# A lower bound on the energy of every unrestricted Hartree–Fock determinant with a given spin projection: 5 electrons in 4 orbitals of the vinoxy radical with its C2–O bond stretched to 1.40 Å

The vinoxy radical (C₂H₃O, SMILES [CH2]C=O, with its heavy atoms numbered from the left), with its C2–O bond stretched from 1.23 to 1.40 Å. We keep 5 electrons in 4 localized ROHF/6-31G orbitals of the doublet, and freeze the other 18. Filled in the mean field: 1 = s(O), 2 = σ(C2–O). Half filled: 3 = p(O). Empty: 4 = σ*(C2–O).

H = Σ h_pq E_pq + ½ Σ (pq|rs) (E_pq E_rs − δ_qr E_ps), where E_pq = a†_p↑ a_q↑ + a†_p↓ a_q↓. It is defined by these rounded integrals, in millihartree, with h_pq = h_qp and (pq|rs) = (qp|rs) = (rs|pq). Any others are zero.
h11 = −3578, h22 = −3480, h33 = −2976, h44 = −2206, h12 = −380, h14 = 34, h24 = 556
(11|11) = 869, (11|22) = 566, (11|33) = 694, (11|44) = 527, (22|22) = 805, (22|33) = 598, (22|44) = 701, (33|33) = 688, (33|44) = 537, (44|44) = 672
(12|12) = 29, (13|13) = 118, (14|14) = 46, (23|23) = 44, (24|24) = 185, (34|34) = 25
(11|12) = −12, (11|14) = 64, (11|24) = −176, (22|12) = 48, (22|14) = −67, (22|24) = −88, (33|12) = 36, (33|14) = −6, (33|24) = −159, (44|12) = 23, (44|14) = −54, (44|24) = −30
(12|14) = −28, (12|24) = −31, (13|23) = 43, (13|34) = −23, (14|24) = −14, (23|34) = −30

Proved bounds are rounded outwards, and the gaps between them come from the printed numbers. Means, estimates and other approximate numbers below are rounded one at a time, so a list of them can miss its exact total in the last digit, and one that shows as zero may just be small.

Let E be the lowest energy of any single determinant with three up and two down electrons, whose orbitals are real combinations of these and may differ between the spins. A self-consistent field calculation finds only a stationary point. The aim is to prove how far below it the global minimum can be.

## The energy as a quadratic polynomial

A determinant is described by a density matrix γ for each spin, which is symmetric, has γ² = γ, and has the number of electrons as its trace. The mean-field determinant |22↑0⟩ has the energy −10790. If δ↑ and δ↓ are the changes in γ from it, and δ is their sum, the energy changes by exactly
Σ_σ tr F_σ δ_σ + ½ Σ (pq|rs) δ_pq δ_rs − ½ Σ_σ Σ (pr|qs) δ_σpq δ_σrs.
Its Fock matrix F_σpq = h_pq + Σ (pq|rs)(γ↑ + γ↓)_rs − Σ (pr|qs) γ_σrs is
for spin up: F11 = −1030, F22 = −1018, F33 = −554, F44 = 531, F12 = −351, F14 = 12, F24 = 15
for spin down: F11 = −912, F22 = −974, F33 = 134, F44 = 556, F12 = −308, F14 = −11, F24 = −15
The exchange term makes this polynomial non-convex. But we may add Σ_σ tr Λ_σ (γ_σ² − γ_σ) for any symmetric matrices Λ, as that is zero for every determinant. It adds tr Λ δ² to the quadratic part. If that makes it positive definite, completing the square gives a lower bound. We settle for the first such bound that comes within 2 millihartree of our upper bound, if one does.

## The natural multipliers

To cancel the linear terms among the filled orbitals and among the empty ones, take Λ = γ (μ − F) γ + (1 − γ)(F − μ)(1 − γ), where μ is free because the trace of δ_σ is zero. That leaves only the elements of F between filled and empty orbitals, which vanish at a stationary point. Choose μ to make the quadratic part as positive as possible:
for spin up, μ = 401: Λ11 = 1431, Λ22 = 1419, Λ33 = 955, Λ44 = 130, Λ12 = 351
for spin down, μ = −268: Λ11 = 644, Λ22 = 706, Λ33 = 402, Λ44 = 824, Λ12 = 308

Two kinds of change are most likely to make the quadratic part negative, because they move the two spins oppositely and so cost no Coulomb energy. Let Δ = F_aa − F_ii, averaged over the spins that move. Rotating a filled orbital i towards an empty one a, with δ↑_ia = −δ↓_ia = x, gives 2x² (Δ − (ii|aa) − (ia|ia)). Moving occupation, with δ↑_aa = −δ↑_ii = −δ↓_aa = δ↓_ii = x, gives 2x² (Δ − ½ (ii|ii) − ½ (aa|aa) + (ia|ia)). When only one spin can move, either kind gives x² (Δ − (ii|aa) + (ia|ia)).

| i → a | Δ | bracket for rotating | bracket for moving occupation |
| --- | --- | --- | --- |
| 1 → 3, down only | 1046 | 470 | 470 |
| 1 → 4 | 1514.5 | 941.5 | 790 |
| 2 → 3, down only | 1108 | 554 | 554 |
| 2 → 4 | 1539.5 | 653.5 | 986 |
| 3 → 4, up only | 1085 | 573 | 573 |

An exact Cholesky factorization shows that the quadratic part is positive definite on traceless δ↑ and δ↓. Its lowest eigenvalue, for tr δ↑² + tr δ↓² = 1, is about 81. Completing the square on the linear terms that remain puts the polynomial's minimum at most 0.8 below −10790, so E ≥ −10790.8.

Going downhill numerically from 40 random starts gets only about 0.73 below the mean field, so we keep the mean-field determinant.

## What correlation adds

Let E′ be the lowest energy of any state of 5 electrons.

H is small enough to diagonalize numerically, so we use the ground state and its energy to choose a short trial state, allowing up to six configurations and 20 determinants in all. For an upper bound, mix these configurations, where |22↑0⟩ means a†_1↑ a†_1↓ a†_2↑ a†_2↓ a†_3↑ acting on the vacuum, and so on:
φ1 = |22↑0⟩
φ2 = |20↑2⟩
φ3 = |2↑↑↓⟩ − 2|2↑↓↑⟩ + |2↓↑↑⟩
φ4 = |↑↓↑2⟩ − |↓↑↑2⟩
The determinant |22↑0⟩ has the energy −2·3578 − 2·3480 − 2976 + 869 + 805 + 4·566 + 2·694 + 2·598 − 2·29 − 118 − 44 = −10790. By the Slater–Condon rules, the lower triangle of ⟨φi|H + 10790|φj⟩ is
φ1: 0
φ2: 185, 2122
φ3: 90, −90, 5445
φ4: 28, −635, 69, 4192
Take ψ′ = 50 φ1 − 5 φ2 − φ3 − φ4. Then ⟨ψ′|H + 10790|ψ′⟩ = −48725 and ⟨ψ′|ψ′⟩ = 2533, so E′ ≤ −10790 − 48725/2533 ≤ −10809.2.

So no such determinant comes within 18.4 of the true energy.

## Result

So −10790.8 ≤ E ≤ −10790.0 is proved for this Hamiltonian. No such determinant is more than 0.8 below the mean-field one.

# The same method for 5 electrons in 4 orbitals of the vinoxy radical with its C2–O bond stretched to 1.90 Å

The vinoxy radical (C₂H₃O, SMILES [CH2]C=O, with its heavy atoms numbered from the left), with its C2–O bond stretched from 1.23 to 1.90 Å. We keep 5 electrons in 4 localized ROHF/6-31G orbitals of the doublet, and freeze the other 18. Filled in the mean field: 1 = s(O), 2 = σ(C2–O). Half filled: 3 = p(O). Empty: 4 = σ*(C2–O).

H = Σ h_pq E_pq + ½ Σ (pq|rs) (E_pq E_rs − δ_qr E_ps), where E_pq = a†_p↑ a_q↑ + a†_p↓ a_q↓. It is defined by these rounded integrals, in millihartree, with h_pq = h_qp and (pq|rs) = (qp|rs) = (rs|pq). Any others are zero.
h11 = −3687, h22 = −2783, h33 = −3090, h44 = −2092, h12 = −261, h14 = 43, h24 = 635
(11|11) = 821, (11|22) = 561, (11|33) = 766, (11|44) = 482, (22|22) = 599, (22|33) = 565, (22|44) = 551, (33|33) = 804, (33|44) = 484, (44|44) = 582
(12|12) = 71, (13|13) = 151, (14|14) = 57, (23|23) = 31, (24|24) = 184, (34|34) = 19
(11|12) = −27, (11|14) = 38, (11|24) = −215, (22|12) = 56, (22|14) = −46, (22|24) = −78, (33|12) = 23, (33|14) = −8, (33|24) = −200, (44|12) = 34, (44|14) = −41, (44|24) = 8
(12|14) = −62, (12|24) = −11, (13|23) = 26, (13|34) = −16, (14|24) = −7, (23|34) = −23

Let E be the lowest energy of any single determinant with three up and two down electrons, whose orbitals are real combinations of these and may differ between the spins.

## The energy as a quadratic polynomial

The mean-field determinant |22↑0⟩ has the energy −10028.
Its Fock matrix F_σpq = h_pq + Σ (pq|rs)(γ↑ + γ↓)_rs − Σ (pr|qs) γ_σrs is
for spin up: F11 = −1200, F22 = −599, F33 = −610, F44 = 198, F12 = −235, F14 = 8, F24 = 12
for spin down: F11 = −1049, F22 = −568, F33 = 194, F44 = 217, F12 = −209, F14 = −8, F24 = −11

## The natural multipliers

Choose μ to make the quadratic part as positive as possible:
for spin up, μ = −81: Λ11 = 1119, Λ22 = 518, Λ33 = 529, Λ44 = 279, Λ12 = 235
for spin down, μ = −133: Λ11 = 916, Λ22 = 435, Λ33 = 327, Λ44 = 350, Λ12 = 209

| i → a | Δ | bracket for rotating | bracket for moving occupation |
| --- | --- | --- | --- |
| 1 → 3, down only | 1243 | 628 | 628 |
| 1 → 4 | 1332 | 793 | 687.5 |
| 2 → 3, down only | 762 | 228 | 228 |
| 2 → 4 | 791 | 56 | 384.5 |
| 3 → 4, up only | 808 | 343 | 343 |

Here the quadratic part isn't positive. Its lowest eigenvalue, for tr δ↑² + tr δ↓² = 1, is about −13. For example, with the nonzero elements
δ↑22 = −1, δ↑33 = −1, δ↑44 = 2, δ↑14 = −1, δ↑24 = 3, δ↓33 = 1, δ↓44 = −1, δ↓14 = 1, δ↓24 = −3
it is −79. Either there is a lower determinant, or these multipliers are too weak to show that there isn't.

## A lower determinant

Going downhill numerically from 40 random starts, and keeping the lowest result, leads to these orbitals, as unnormalized combinations of orbitals 1 to 4:
for spin up: (1, 0, 0, 0.04), (0, 1, 0, −0.2) and (0, 0, 1, 0)
for spin down: (1, 0, 0, −0.04) and (0, 1, 0, 0.22)
Its occupations are about (2.00, 1.92, 1.00, 0.09), and its mean of S² is about 0.92. Evaluating its energy exactly gives E ≤ −10033.5, which is about 5.5 below the mean field.

Its Fock matrix, which the working uses unrounded, has these elements, apart from any that round to zero:
for spin up: F11 = −1241, F22 = −618, F33 = −631, F44 = 193, F12 = −238, F14 = −6, F24 = 163
for spin down: F11 = −1034, F22 = −523, F33 = 189, F44 = 196, F12 = −210, F14 = 9, F24 = −154

Use the same rule for Λ, about this determinant. Choose μ to make the quadratic part as positive as possible, and round:
for spin up, μ = −191: Λ11 = 1051, Λ22 = 461, Λ33 = 440, Λ44 = 416, Λ12 = 232, Λ14 = −21, Λ24 = 1
for spin down, μ = −248: Λ11 = 788, Λ22 = 318, Λ33 = 437, Λ44 = 467, Λ12 = 201, Λ14 = 32, Λ24 = −43

An exact Cholesky factorization shows that the quadratic part is positive definite on traceless δ↑ and δ↓. Its lowest eigenvalue, for tr δ↑² + tr δ↓² = 1, is about 7.2. Completing the square on the linear terms that remain puts the polynomial's minimum at most 0.2 below −10033.5, so E ≥ −10033.7.

## What correlation adds

Let E′ be the lowest energy of any state of 5 electrons.

H is small enough to diagonalize numerically, so we use the ground state and its energy to choose a short trial state, allowing up to six configurations and 20 determinants in all. For an upper bound, mix these configurations, where |22↑0⟩ means a†_1↑ a†_1↓ a†_2↑ a†_2↓ a†_3↑ acting on the vacuum, and so on:
φ1 = |22↑0⟩
φ2 = |20↑2⟩
φ3 = |2↑↑↓⟩ − |2↑↓↑⟩
φ4 = |↑↓↑2⟩ − |↓↑↑2⟩
The determinant |22↑0⟩ has the energy −2·3687 − 2·2783 − 3090 + 821 + 599 + 4·561 + 2·766 + 2·565 − 2·71 − 151 − 31 = −10028. By the Slater–Condon rules, the lower triangle of ⟨φi|H + 10028|φj⟩ is
φ1: 0
φ2: 184, 927
φ3: 34, −121, 721
φ4: 14, −406, 40, 3024
Take ψ′ = 50 φ1 − 11 φ2 − 4 φ3 − 2 φ4. Then ⟨ψ′|H + 10028|ψ′⟩ = −110873 and ⟨ψ′|ψ′⟩ = 2661, so E′ ≤ −10028 − 110873/2661 ≤ −10069.6.

So no such determinant comes within 35.9 of the true energy.

## Result

So −10033.7 ≤ E ≤ −10033.5 is proved for this Hamiltonian. No such determinant is more than 0.2 below the one that was found.

# The same method for 5 electrons in 4 orbitals of the vinoxy radical with its C2–O bond stretched to 2.70 Å

The vinoxy radical (C₂H₃O, SMILES [CH2]C=O, with its heavy atoms numbered from the left), with its C2–O bond stretched from 1.23 to 2.70 Å. We keep 5 electrons in 4 localized ROHF/6-31G orbitals of the doublet, and freeze the other 18. Filled in the mean field: 1 = s(O), 2 = σ(C2–O). Half filled: 3 = p(O). Empty: 4 = σ*(C2–O).

H = Σ h_pq E_pq + ½ Σ (pq|rs) (E_pq E_rs − δ_qr E_ps), where E_pq = a†_p↑ a_q↑ + a†_p↓ a_q↓. It is defined by these rounded integrals, in millihartree, with h_pq = h_qp and (pq|rs) = (qp|rs) = (rs|pq). Any others are zero.
h11 = −3632, h22 = −2383, h33 = −2993, h44 = −1721, h12 = −87, h14 = 31, h24 = 713
(11|11) = 794, (11|22) = 548, (11|33) = 772, (11|44) = 393, (22|22) = 490, (22|33) = 528, (22|44) = 430, (33|33) = 813, (33|44) = 383, (44|44) = 505
(12|12) = 91, (13|13) = 157, (14|14) = 50, (23|23) = 25, (24|24) = 182, (34|34) = 14
(11|12) = −18, (11|14) = 11, (11|24) = −236, (22|12) = 25, (22|14) = −19, (22|24) = −96, (33|12) = 3, (33|14) = −5, (33|24) = −220, (44|12) = 19, (44|14) = −20, (44|24) = 45
(12|14) = −67, (12|24) = 4, (13|23) = 8, (13|34) = −6, (14|24) = −5, (23|34) = −18

Let E be the lowest energy of any single determinant with three up and two down electrons, whose orbitals are real combinations of these and may differ between the spins.

## The energy as a quadratic polynomial

The mean-field determinant |22↑0⟩ has the energy −9311.
Its Fock matrix F_σpq = h_pq + Σ (pq|rs)(γ↑ + γ↓)_rs − Σ (pr|qs) γ_σrs is
for spin up: F11 = −1218, F22 = −385, F33 = −575, F44 = 62, F12 = −85, F14 = 1, F24 = 10
for spin down: F11 = −1061, F22 = −360, F33 = 238, F44 = 76, F12 = −77, F14 = −5, F24 = −8

## The natural multipliers

Choose μ to make the quadratic part as positive as possible:
for spin up, μ = −174: Λ11 = 1044, Λ22 = 211, Λ33 = 401, Λ44 = 236, Λ12 = 85
for spin down, μ = −146: Λ11 = 915, Λ22 = 214, Λ33 = 384, Λ44 = 222, Λ12 = 77

| i → a | Δ | bracket for rotating | bracket for moving occupation |
| --- | --- | --- | --- |
| 1 → 3, down only | 1299 | 684 | 684 |
| 1 → 4 | 1208.5 | 765.5 | 609 |
| 2 → 3, down only | 598 | 95 | 95 |
| 2 → 4 | 441.5 | −170.5 | 126 |
| 3 → 4, up only | 637 | 268 | 268 |

Here the quadratic part isn't positive. Its lowest eigenvalue, for tr δ↑² + tr δ↓² = 1, is about −118. For example, with the nonzero elements
δ↑24 = 1, δ↓24 = −1
it is −341. Either there is a lower determinant, or these multipliers are too weak to show that there isn't.

## A lower determinant

Going downhill numerically from 40 random starts, and keeping the lowest result, leads to these orbitals, as unnormalized combinations of orbitals 1 to 4:
for spin up: (1, 0, 0, 0.02), (0, 1, 0, −0.47) and (0, 0, 1, 0)
for spin down: (1, 0, 0, −0.06) and (0, 1, 0, 0.67)
Its occupations are about (2.00, 1.51, 1.00, 0.49), and its mean of S² is about 1.49. Evaluating its energy exactly gives E ≤ −9365.9, which is about 54.9 below the mean field.

Its Fock matrix, which the working uses unrounded, has these elements, apart from any that round to zero:
for spin up: F11 = −1377, F22 = −445, F33 = −692, F44 = 85, F12 = −78, F14 = −3, F24 = 318
for spin down: F11 = −1098, F22 = −219, F33 = 152, F44 = −22, F12 = −83, F14 = 14, F24 = −235

With the same rule for Λ about this determinant, the best choice is μ = −274 for spin up and μ = −206 for spin down.

The quadratic part's lowest eigenvalue is then about −17, which isn't enough.

## Using the limits on the occupations

So far nothing says directly that each occupation lies between 0 and 1. The term (pp|pp) δ↑_pp δ↓_pp can then be negative even for a filled or an empty orbital, by taking one spin's occupation outside that range. But γ↑_pp γ↓_pp and (1 − γ↑_pp)(1 − γ↓_pp) are nonnegative, so we may subtract multiples of them, which cancels part of that term. Tuning for the most positive quadratic part, with a penalty on large multiples, and then rounding, subtract
698 γ↑44 γ↓44

With the same rule for Λ about this determinant, the best choice is μ = −226 for spin up and μ = −228 for spin down.

The quadratic part's lowest eigenvalue is then about −4.1, which isn't enough.

## Tuning all the multipliers

Large enough multipliers always make the quadratic part positive, but they leave a linear term, and completing the square then costs something. Tuning all the multipliers numerically for the best bound, with a safety margin so that the quadratic part stays positive when they are rounded, gives
for spin up: Λ11 = 1114, Λ22 = 412, Λ33 = 457, Λ44 = 325, Λ12 = 68, Λ14 = −14, Λ24 = 44
for spin down: Λ11 = 902, Λ22 = 235, Λ33 = 384, Λ44 = 391, Λ12 = 68, Λ14 = 13, Λ24 = −61
and, in place of any earlier ones, the nonnegative products to subtract are 1289(1 − γ↑11)(1 − γ↓11).

An exact Cholesky factorization shows that the quadratic part is positive definite on traceless δ↑ and δ↓. Its lowest eigenvalue, for tr δ↑² + tr δ↓² = 1, is about 1.3. Completing the square on the linear terms that remain puts the polynomial's minimum at most 9.5 below −9365.9, so E ≥ −9375.4.

That leaves room for a lower determinant, so we try 260 more random starts, but they do no better than the first 40.

## What correlation adds

Let E′ be the lowest energy of any state of 5 electrons.

H is small enough to diagonalize numerically, so we use the ground state and its energy to choose a short trial state, allowing up to six configurations and 20 determinants in all. For an upper bound, mix these configurations, where |22↑0⟩ means a†_1↑ a†_1↓ a†_2↑ a†_2↓ a†_3↑ acting on the vacuum, and so on:
φ1 = |22↑0⟩
φ2 = |20↑2⟩
φ3 = |2↑↑↓⟩ − |2↑↓↑⟩
φ4 = |↑↓↑2⟩ − |↓↑↑2⟩
The determinant |22↑0⟩ has the energy −2·3632 − 2·2383 − 2993 + 794 + 490 + 4·548 + 2·772 + 2·528 − 2·91 − 157 − 25 = −9311. By the Slater–Condon rules, the lower triangle of ⟨φi|H + 9311|φj⟩ is
φ1: 0
φ2: 182, 522
φ3: 26, −169, 247
φ4: 10, −126, 2, 2760
Take ψ′ = 50 φ1 − 19 φ2 − 11 φ3 − φ4. Then ⟨ψ′|H + 9311|ψ′⟩ = −229697 and ⟨ψ′|ψ′⟩ = 3105, so E′ ≤ −9311 − 229697/3105 ≤ −9384.9.

So no such determinant comes within 9.5 of the true energy.

## Result

So −9375.4 ≤ E ≤ −9365.9 is proved for this Hamiltonian. No such determinant is more than 9.5 below the one that was found.